Lattice gas on a chain with the infinite-range repulsion 243(1/3)ʳ, altered at short range

Each site of an infinite chain holds at most one classical particle, and every pair at distance r costs V(r) = 243(1/3)ʳ, except that V(2) = 63. Bound the least energy per site, E₀, over all configurations of density θ = 3/8, 3/7, 1/2 or 4/7.

Bounds, including those on the terms of a sum, are rounded outwards (lower ones down, upper ones up) after allowing for numerical error, so even a round value can move by one in the last place. Gaps come from the printed bounds.

Number the particles along the chain. The distance from one to its k-th successor is an integer with mean k/θ. If a potential U is convex, Jensen's inequality says that it costs least when that distance takes only the two nearest integers. Summing over k gives Hubbard's lower bound.

Here V = 81, 63, 9, 3, 1, 1/3, … is not convex, as its second difference is −36 at r = 2. The greatest convex U below V differs from it in U(2) = 45.

Another bound treats distances below R exactly, by a linear program over the frequencies of R-site windows. The positive tail can be dropped, or kept as a convex potential by extending it linearly inwards. For R = 3 the extension is 21 and 15 at r = 1 and 2, which leaves 60 and 48 for the windows. Hubbard's bound on the convex part is then added to theirs.

At θ = 3/8, k = 1 to 3 cost at least (U(2) + 2U(3))/3 = 21, (2U(5) + U(6))/3 ≥ 0.7777 and U(8) ≥ 0.0370 per particle. Each further 3 in k adds 8 to the distances, and all those terms add at least 0.0024. The sum, times θ, gives E₀ ≥ 8.1814. The most even pattern, 10100100 repeated, has E ≤ 10.4315. Repeating 1100100100100100 does better, with E ≤ 8.3577. So Hubbard's bound leaves a gap of 2.1% of that energy. The table gives the lower bounds from windows, with their gaps.

R | tail dropped | tail kept
3 | 5.0625 (39%) | 8.1814 (2.1%)
6 | 8.2500 (1.3%) | 8.3481 (0.11%)
8 | 8.3541 (0.043%) | 8.3573 (0.0048%)
10 | 8.3564 (0.016%) | 8.3573 (0.0048%)

So 8.3573 ≤ E₀ ≤ 8.3577.

At θ = 3/7, k = 1 to 3 cost at least (2U(2) + U(3))/3 = 33, (U(4) + 2U(5))/3 ≥ 1.6666 and U(7) ≥ 0.1111 per particle. Each further 3 in k adds 7 to the distances, and all those terms add at least 0.0104. The sum, times θ, gives E₀ ≥ 14.909. The most even pattern, 1010100 repeated, has E ≤ 20.053. Repeating 1100100 does better, with E ≤ 15.103. So Hubbard's bound leaves a gap of 1.3%.

R | tail dropped | tail kept
3 | 11.571 (23%) | 14.909 (1.3%)
6 | 15.000 (0.68%) | 15.099 (0.026%)
8 | 15.095 (0.053%) | 15.099 (0.026%)
10 | 15.100 (0.020%) | 15.102 (0.0066%)

So 15.102 ≤ E₀ ≤ 15.103, which meet to within rounding.

At θ = 1/2, k = 1 costs at least U(2) = 45 per particle. Each further step in k adds 2 to the distances, and all those terms add at least 3.374. The sum, times θ, gives E₀ ≥ 24.187. The most even pattern, 10 repeated, has E ≤ 33.188. Repeating 1100 does better, with E ≤ 24.301. So Hubbard's bound leaves a gap of 0.47%.

R | tail dropped | tail kept
3 | 20.250 (17%) | 24.187 (0.47%)
6 | 24.250 (0.21%) | 24.298 (0.012%)
8 | 24.277 (0.099%) | 24.298 (0.012%)
10 | 24.299 (0.0082%) | 24.299 (0.0082%)

So 24.299 ≤ E₀ ≤ 24.301.

At θ = 4/7, k = 1 to 4 cost at least (U(1) + 3U(2))/4 = 54, (U(3) + U(4))/2 = 6, (3U(5) + U(6))/4 ≥ 0.833 and U(7) ≥ 0.111 per particle. Each further 4 in k adds 7 to the distances, and all those terms add at least 0.021. The sum, times θ, gives E₀ ≥ 34.837. The most even pattern, 1101010 repeated, has E ≤ 42.553. Repeating 1101100 does better, with E ≤ 37.603. So Hubbard's bound leaves a gap of 7.4%.

R | tail dropped | tail kept
3 | 32.142 (15%) | 37.409 (0.52%)
6 | 37.428 (0.47%) | 37.599 (0.011%)
8 | 37.587 (0.043%) | 37.599 (0.011%)
10 | 37.599 (0.011%) | 37.602 (0.0027%)

So 37.602 ≤ E₀ ≤ 37.603, which meet to within rounding.

The linear programs took 0.5 s.